Anticommuting sets for the Majorana–Hubbard model on a graph of six sites and six bonds

The γᵢ are Hermitian, with γᵢγⱼ + γⱼγᵢ = 2δᵢⱼ, and act on 8 states, of both fermion parities. A string is a Hermitian product such as iγ₁γ₂, and squares to 1. Enclose the lowest eigenvalue E₀ of
  (a) H = iγ₁γ₂ + iγ₂γ₃ + 2iγ₃γ₄ + 2iγ₄γ₅ + 2iγ₄γ₆ − iγ₅γ₆ + 3γ₁γ₂γ₃γ₄ + γ₃γ₄γ₅γ₆
  (b) H = iγ₁γ₂ + 2iγ₂γ₃ − iγ₃γ₄ + 2iγ₄γ₅ + 2iγ₄γ₆ + 2iγ₅γ₆ − γ₁γ₂γ₃γ₄ + γ₃γ₄γ₅γ₆

Bounds are rounded outwards (lower ones down, upper ones up). Percentages come from the rounded numbers as printed.

(a) Giving each term its own lowest eigenvalue, E₀ ≥ −13. These terms anticommute:
  iγ₁γ₂ with iγ₂γ₃
  iγ₂γ₃ with iγ₃γ₄, γ₃γ₄γ₅γ₆
  iγ₃γ₄ with iγ₄γ₅, iγ₄γ₆
  iγ₄γ₅ with iγ₄γ₆, iγ₅γ₆, γ₁γ₂γ₃γ₄
  iγ₄γ₆ with iγ₅γ₆, γ₁γ₂γ₃γ₄
A sum Σ aP of mutually anticommuting strings squares to Σ a², so it is at least −√(Σ a²). Splitting the terms into such groups,
  iγ₂γ₃ + 2iγ₃γ₄ ≥ −√(1 + 4) = −√5
  3γ₁γ₂γ₃γ₄ + 2iγ₄γ₅ + 2iγ₄γ₆ ≥ −√(9 + 4 + 4) = −√17
  iγ₁γ₂ − iγ₅γ₆ + γ₃γ₄γ₅γ₆ ≥ −3 (term by term)
and E₀ ≥ −3 − √5 − √17 ≥ −9.3592.

Putting a = ⟨P⟩ gives Σ⟨P⟩² ≤ 1 on any such set. These inequalities can be added with weights, even where the sets overlap. The weighted sets
  1 × {iγ₁γ₂, iγ₂γ₃}
  2 × {iγ₃γ₄, iγ₄γ₅, iγ₄γ₆}
  3 × {iγ₄γ₅, iγ₄γ₆, γ₁γ₂γ₃γ₄}
  1 × {iγ₄γ₅, iγ₄γ₆, iγ₅γ₆}
  1 × {iγ₂γ₃, γ₃γ₄γ₅γ₆}
add up to ⟨iγ₁γ₂⟩² + 2⟨iγ₂γ₃⟩² + 2⟨iγ₃γ₄⟩² + 6⟨iγ₄γ₅⟩² + 6⟨iγ₄γ₆⟩² + ⟨iγ₅γ₆⟩² + 3⟨γ₁γ₂γ₃γ₄⟩² + ⟨γ₃γ₄γ₅γ₆⟩² ≤ 8. By Cauchy–Schwarz, with each squared coupling divided by its coefficient in that sum,
  ⟨H⟩² ≤ 8·(1 + 1/2 + 4/2 + 4/6 + 4/6 + 1 + 9/3 + 1) = 236/3,
so E₀ ≥ −8.8695.

For an upper bound, start from the state with iγ₁γ₂ = iγ₄γ₆ = −1, iγ₃γ₅ = 1. With c = cos θ and s = sin θ, U = exp(iθG/2) has U†PU = cP + i·sPG if P anticommutes with G. Apply U in turn for
  G = iγ₃γ₆, c₁ = 3/5, s₁ = 4/5
  G = iγ₅γ₆, c₂ = 21/29, s₂ = −20/29
  G = iγ₁γ₃, c₃ = 24/25, s₃ = −7/25
Only products of the fixed strings have nonzero means in the starting state, so ⟨iγ₁γ₂⟩ = ⟨γ₃γ₄γ₅γ₆⟩ = −c₃ = −24/25, ⟨iγ₂γ₃⟩ = s₃ = −7/25, ⟨iγ₃γ₄⟩ = −s₁c₃ = −96/125, ⟨iγ₄γ₅⟩ = c₁s₂ = −12/29, ⟨iγ₄γ₆⟩ = −c₁c₂ = −63/145, ⟨iγ₅γ₆⟩ = ⟨γ₁γ₂γ₃γ₄⟩ = −s₁ = −4/5. This gives ⟨H⟩ = −24/25 − 7/25 + 2·(−96/125) + 2·(−12/29) + 2·(−63/145) + 4/5 + 3·(−4/5) − 24/25 ≤ −7.0325.

Hence −8.8695 ≤ E₀ ≤ −7.0325, a gap of 26% of the trial energy's depth below the spectrum's mean (at 0). Numerically (uncertified) E₀ ≈ −7.0438, so the lower bound has over 99% of the slack. In the numerical ground state the sets have Σ⟨P⟩² ≈ 1.00, 0.96, 1.00, 1.00, 1.00. Equality in the bound would need, among other things, ⟨iγ₅γ₆⟩ ≈ 0.90, ⟨γ₁γ₂γ₃γ₄⟩ ≈ −0.90 and ⟨iγ₃γ₄⟩ ≈ −0.90, where that state has −0.81, −0.81 and −0.78.

(b) Term by term, E₀ ≥ −12. Grouping the terms,
  2iγ₂γ₃ − iγ₃γ₄ ≥ −√(4 + 1) = −√5
  2iγ₄γ₅ + 2iγ₄γ₆ + 2iγ₅γ₆ ≥ −√(4 + 4 + 4) = −2√3
  iγ₁γ₂ − γ₁γ₂γ₃γ₄ + γ₃γ₄γ₅γ₆ ≥ −3 (term by term)
and E₀ ≥ −3 − 2√3 − √5 ≥ −8.7002.

The weighted sets
  2 × {iγ₁γ₂, iγ₂γ₃}
  1 × {iγ₂γ₃, iγ₃γ₄}
  1 × {iγ₃γ₄, iγ₄γ₅, iγ₄γ₆}
  2 × {iγ₄γ₅, iγ₄γ₆, γ₁γ₂γ₃γ₄}
  4 × {iγ₄γ₅, iγ₄γ₆, iγ₅γ₆}
  2 × {iγ₂γ₃, γ₃γ₄γ₅γ₆}
add up to 2⟨iγ₁γ₂⟩² + 5⟨iγ₂γ₃⟩² + 2⟨iγ₃γ₄⟩² + 7⟨iγ₄γ₅⟩² + 7⟨iγ₄γ₆⟩² + 4⟨iγ₅γ₆⟩² + 2⟨γ₁γ₂γ₃γ₄⟩² + 2⟨γ₃γ₄γ₅γ₆⟩² ≤ 12. By Cauchy–Schwarz,
  ⟨H⟩² ≤ 12·(1/2 + 4/5 + 1/2 + 4/7 + 4/7 + 4/4 + 1/2 + 1/2) = 2076/35,
so E₀ ≥ −7.7016.

For an upper bound, start from the state with iγ₂γ₃ = iγ₅γ₆ = −1, iγ₁γ₄ = 1. Apply U in turn for
  G = iγ₄γ₅, c₁ = 4/5, s₁ = −3/5
  G = iγ₄γ₆, c₂ = 4/5, s₂ = 3/5
  G = iγ₂γ₄, c₃ = 40/41, s₃ = 9/41
Then ⟨iγ₁γ₂⟩ = −c₁c₂s₃ = −144/1025, ⟨iγ₂γ₃⟩ = −c₃ = −40/41, ⟨iγ₃γ₄⟩ = s₃ = 9/41, ⟨iγ₄γ₅⟩ = −c₁s₂c₃ = −96/205, ⟨iγ₄γ₆⟩ = s₁c₃ = −24/41, ⟨iγ₅γ₆⟩ = −c₁c₂ = −16/25, ⟨γ₁γ₂γ₃γ₄⟩ = c₁c₂ = 16/25, ⟨γ₃γ₄γ₅γ₆⟩ = c₁c₂s₃ = 144/1025. This gives ⟨H⟩ = −144/1025 + 2·(−40/41) − 9/41 + 2·(−96/205) + 2·(−24/41) + 2·(−16/25) − 16/25 + 144/1025 = −6353/1025 ≤ −6.1980.

Hence −7.7016 ≤ E₀ ≤ −6.1980, a gap of 24% of the trial energy's depth below the spectrum's mean (at 0). Numerically E₀ ≈ −6.2889, so the lower bound has 94% of the slack. In the ground state the sets have Σ⟨P⟩² ≈ 0.99, 0.98, 0.53, 0.99, 0.99, 0.99. Equality in the bound would need, among other things, ⟨γ₃γ₄γ₅γ₆⟩ ≈ −0.78, ⟨iγ₃γ₄⟩ ≈ 0.78 and ⟨iγ₁γ₂⟩ ≈ −0.78, where that state has 0.34, 0.32 and −0.34.